Certifying the spin gap of the cinnamyl anion in the Pariser–Parr–Pople model

The neutral parent is C₉H₉, with the SMILES [CH2]C=Cc1ccccc1. Its nine carbons, numbered in that order, have one π orbital each, and the nine bonds are 1–2–…–9 and 4–9. The Hamiltonian is H = −t Σ hᵢⱼ + U Σ nᵢ↑nᵢ↓ + Σ Vᵢⱼ(nᵢ − 1)(nⱼ − 1), where hᵢⱼ = Σσ (c†ᵢσ cⱼσ + h.c.) hops along a bond. Here t = 2.4 eV and U = 8 eV. The geometry is idealized as flat, with bonds of 1.4 Å, regular rings, radial bonds from the rings and 120° angles in the chains; 1–2–3–4 and 2–3–4–9 are trans. The last sum has each pair of atoms once. At r Å apart, Vᵢⱼ is the screened form U/(2√(1 + 0.6117r²)) rounded to 0.01 eV, which at the shortest distances gives 2.70 eV at 1.40 Å, 1.87 eV at 2.42 Å and 1.66 eV at 2.80 Å.

For 10 π electrons in this finite lattice model, E(S) is the lowest energy with total spin S. Which spin lies lowest, and by how much?

Bounds are rounded outwards (lower ones down, upper ones up). Gaps and percentages come from the rounded numbers.

The Hückel levels are ±5.158, ±3.704, ±2.400 (twice) and 0 eV, so 10 free electrons close a shell below a gap of 2.400 eV. The table has the first four of the five possible spins.

S | multiplets | free electrons | E(S) ≤ (Lanczos vector)
0 | 5,292 | −27.32 | −11.493
1 | 7,560 | −24.92 | −9.933
2 | 2,700 | −20.12 | −6.610
3 | 315 | −14.02 | −2.631

The trial states suggest Δ = E(1) − E(0) ≈ 1.560 eV, but a positive lower bound on Δ needs a lower bound on E(1) above −11.493 eV. We minimize ⟨H⟩ over moments for which ⟨A†B⟩ is a positive semidefinite matrix, and verify the dual solution in interval arithmetic. The sector enters as ⟨A†Z⟩ = 0 for Z = Σnᵢ − 10 and the total Sᶻ − S and S⁺, which annihilate a multiplet's top state. Rung 0 draws A and B from 1, cᵢσ, nᵢ, nᵢ↑nᵢ↓, cᵢ↑cᵢ↓ and the spins Sᵢ, and each later rung adds a family, all together with adjoints, spin-rotated images and i ↔ j.

rung | added | moments | seconds | E(0) ≥ | E(1) ≥ | Δ ≥ | Δ ≤
0 | – | 270 and 495 | 0.3 | −19.716 | −17.568 | −6.075 | 9.783
1 | nᵢ↓cᵢ↑ on the 9 atoms | 378 and 711 | 0.5 | −13.728 | −12.496 | −1.003 | 3.795
2 | c†ᵢσ cⱼσ′ and cᵢσ cⱼσ′ on the 9 bonds | 816 and 1889 | 6.0 | −12.725 | −11.374 | 0.119 | 2.792
3 | Sᶻᵢcⱼ↑ + S⁻ᵢcⱼ↓ on the 9 bonds | 1172 and 2601 | 12 | −12.254 | −10.952 | 0.541 | 2.321
4 | nᵢcⱼ↑ on the 9 bonds | 1746 and 3769 | 33 | −12.118 | −10.747 | 0.746 | 2.185

Rung 2 is the first to prove Δ > 0, and the last bracket is 92% as wide as the expected gap. For the other spins, rung 1 without the condition on S⁺ gives E(S) ≥ −9.166 eV for all S ≥ 2. So the ground state is a singlet, and these bounds put every other spin at least 0.746 eV higher. The differences of each rung's two lower bounds, 1.232, 1.351, 1.302 and 1.371 eV from rung 1 on, are only estimates. At rung 2, a rotation-invariant mixture with only ⟨S²⟩ ≥ 2 has 816 moments and gives E(1) ≥ −12.590 eV, a loss of 1.216 eV. Keeping Sᶻ = 1 but dropping the condition on S⁺ gives −11.386 eV, a loss of 0.012 eV.

Some uncertified moments at rung 4, beside the trial states', are:

moment | S = 0, optimum | S = 0, trial | S = 1, optimum | S = 1, trial
⟨Sᶻ₁⟩ | 0.000 | 0.000 | 0.272 | 0.341
⟨Sᶻ₂⟩ | 0.000 | 0.000 | 0.018 | 0.056
⟨Sᶻ₃⟩ | 0.000 | 0.000 | 0.163 | 0.167
⟨Sᶻ₄⟩ | 0.000 | 0.000 | 0.056 | 0.113
⟨Sᶻ₅⟩ | 0.000 | 0.000 | 0.122 | 0.068
⟨Sᶻ₆⟩ | 0.000 | 0.000 | 0.074 | −0.003
⟨Sᶻ₇⟩ | 0.000 | 0.000 | 0.100 | 0.192
⟨Sᶻ₈⟩ | 0.000 | 0.000 | 0.074 | −0.012
⟨h₁₂⟩ | 1.433 | 1.491 | 1.139 | 0.975
⟨h₂₃⟩ | 1.096 | 1.045 | 1.195 | 1.239
⟨h₃₄⟩ | 1.095 | 1.145 | 0.954 | 0.935
⟨h₄₅⟩ | 0.991 | 0.984 | 0.969 | 0.897
⟨h₄₉⟩ | 0.992 | 0.984 | 0.970 | 0.877
⟨h₅₆⟩ | 1.288 | 1.328 | 1.116 | 1.396
⟨h₆₇⟩ | 1.164 | 1.176 | 1.098 | 0.988
⟨h₇₈⟩ | 1.166 | 1.177 | 1.099 | 1.013
electrons per orbital at −2.400 | 1.931 | 1.929 | 1.884 | 1.923
electrons per orbital at 0.000 | 1.726 | 1.887 | 1.091 | 1.029
electrons per orbital at 2.400 | 0.187 | 0.111 | 0.542 | 0.542
electrons per orbital at 3.704 | 0.081 | 0.071 | 0.094 | 0.090

For the plain Hubbard model on the same graph, in units of t, the first rungs give these lower bounds on Δ.

model | E(0) ≤ | E(1) ≤ | difference | rung 1 | rung 2
Hubbard, U = 1t | −8.716 | −7.895 | 0.821 | 0.585 | 0.638
Hubbard, U = 2t | −6.349 | −5.679 | 0.670 | 0.093 | 0.230
Hubbard, U = 4t | −2.427 | −1.984 | 0.443 | −0.641 | −0.372